Temple's bound by hand for the lowest Pᵉ level of charges −2, −1, +7 with masses 1, 2, ∞

Particles 1, 2 and 3 have charges −2, −1, +7 and masses 1, 2, ∞, and move in continuous space. With ħ = 1,
H = p₁²/2 + p₂²/4 − 14/r₁ − 7/r₂ + 2/r₁₂,
where r₁ and r₂ are measured from particle 3.
The Pᵉ sector has L = 1 and even parity. It has no s orbitals, so its continuum starts at E∞ = −24.5, the 2p energy of the pair (1, 3). Enclose its lowest level E₁ with a single exponential, relative to the binding energy B = E∞ − E₁.

Bounds are rounded outwards (lower ones down, upper ones up). Gaps and the final percentages come from the printed numbers.

The next level. Removing the positive term 2/r₁₂ lowers the first levels to −36.75 (2p2p), −29.9444… (2p3p) and −27.5625 (2p4p). On 2p2p and 2p3p, r₁₂ has the matrix D ≈ [0.5156, −0.09801; −0.09801, 0.9734], and by Cauchy–Schwarz 1/r₁₂ is at least the operator that is D⁻¹ on them and 0 elsewhere (Bazley's projection). Adding 2D⁻¹ to their energies gives [−32.7953, 0.3982; 0.3982, −27.8497], with eigenvalues −32.827 and −27.818. 2p4p and the higher states stay put, so, rounding down, E₂ ≥ −27.82. With no level in between, (H − E₁)(H + 27.82) ≥ 0, which is Temple's E₁ ≥ ⟨H⟩ − σ²/(−27.82 − ⟨H⟩) for a state with ⟨H⟩ < −27.82 and variance σ².

An uncorrelated function. Take φ = A exp(−7r₁ − 6.5r₂), with wⱼ = xⱼ + iyⱼ, A = w₁z₂ − z₁w₂ and θᵢ the angle at particle i:
Hφ/φ = −35.0625 − 0.5/r₂ + 2/r₁₂.
Here ⟨1/r₂⟩ = 3.25 and ⟨1/r₁₂⟩ ≈ 2.21094, so ⟨H⟩ ≈ −35.06250 − 1.62500 + 4.42188 = −32.26562, which rounds up to −32.2656. Also ⟨1/r₁₂²⟩ ≈ 6.05478, ⟨1/r₂²⟩ = 169/12 and ⟨1/(r₂r₁₂)⟩ ≈ 8.04401. The covariances of 1/r₂ and 1/r₁₂ are
[3.521, 0.8585; 0.8585, 1.167].
Weighted by the coefficients in Hφ/φ, the diagonal gives 0.88 + 4.67 and the cross terms −1.72, so σ² ≈ 3.83. Subtracting 3.83/4.4456 gives −33.128 ≤ E₁ ≤ −32.2656.

A correlated function. Take φ = A exp(−7r₁ − 7r₂ + 0.4r₁₂):
Hφ/φ = −36.87 + 0.8/r₁₂ + 2.8 cos θ₁ + 1.4 cos θ₂.
Here ⟨1/r₁₂⟩ ≈ 2.15025, ⟨cos θ₁⟩ ≈ 0.671500 and ⟨cos θ₂⟩ ≈ 0.671500, so ⟨H⟩ ≈ −36.870000 + 1.720200 + 1.880200 + 0.940100 = −32.3295. The covariances of 1/r₁₂, cos θ₁ and cos θ₂ are
[1.0857, −0.097612, −0.097612; −0.097612, 0.098615, −0.027889; −0.097612, −0.027889, 0.098615].
Weighted by the coefficients in Hφ/φ, the diagonal gives 0.69485 + 0.77314 + 0.19329 and the cross terms −0.87460, so σ² ≈ 0.7867. Subtracting 0.7867/4.5095 gives −32.5040 ≤ E₁ ≤ −32.3295.

For scale, a separate calculation with 91 Hylleraas terms gives −32.3887955 ≤ E₁ ≤ −32.3887884, whose upper end gives B ≈ 7.89. These are several choices of exp(−αr₁ − βr₂ + γr₁₂), some tuned on a coarse grid:
choice | α, β, γ | E₁ ≤ | σ² | E₁ ≥ | gap/B
hydrogenic | 7, 7, 0 | −32.1562 | 5.03 | −33.317 | 0.15
tuned for ⟨H⟩ at γ = 0 | 6.5, 6.5, 0 | −32.2968 | 4.118 | −33.217 | 0.12
tuned for Temple at γ = 0 | 7, 6.5, 0 | −32.2656 | 3.83 | −33.128 | 0.11
tuned for ⟨H⟩ | 7, 6.5, 0.35 | −32.37004 | 0.6993 | −32.5238 | 0.019
tuned for Temple | 7, 7, 0.4 | −32.3295 | 0.7867 | −32.5040 | 0.022
exact cusps | 7, 7, 2/3 | −32.30978 | 2.017 | −32.7591 | 0.057

One more term, ψ = (1 + t f) A exp(−7r₁ − 7r₂ + 0.4r₁₂), with t chosen for the lower bound:
f | t | E₁ ≤ | σ² | E₁ ≥ | gap/B
r₁₂² | −0.036 | −32.3233 | 0.794 | −32.4997 | 0.022
r₁r₂ cos θ₃ | 0.22 | −32.33358 | 0.6453 | −32.4766 | 0.018
(r₁ − r₂)² | 0.065 | −32.33326 | 0.7431 | −32.4980 | 0.021
r₂ | 0.18 | −32.3553 | 0.5925 | −32.4860 | 0.017
r₂² | 0.61 | −32.3758 | 0.4512 | −32.4749 | 0.013
The table leaves out f = r₁₂, r₁r₂, r₁ and (r₁₂ − r₂), each of which removes under 3% of the lower bound's error. For f = r₂², in Lehmann's form, E₁ ≥ −27.82 + ‖(H + 27.82)ψ‖²/⟨ψ|H + 27.82|ψ⟩ ≈ −27.82 − (21.122 + 7.3709t + 0.89767t²)/(4.5095 + 1.6754t + 0.11787t²), which at t = 0.61 is at least −32.4749.

Measured from −32.3887884, that function's upper bound is 0.16% of B higher and its lower bound 1.1% lower, against 55% without repulsion. Bazley's small matrix itself gives E₁ ≥ −32.83, which is 5.6% lower.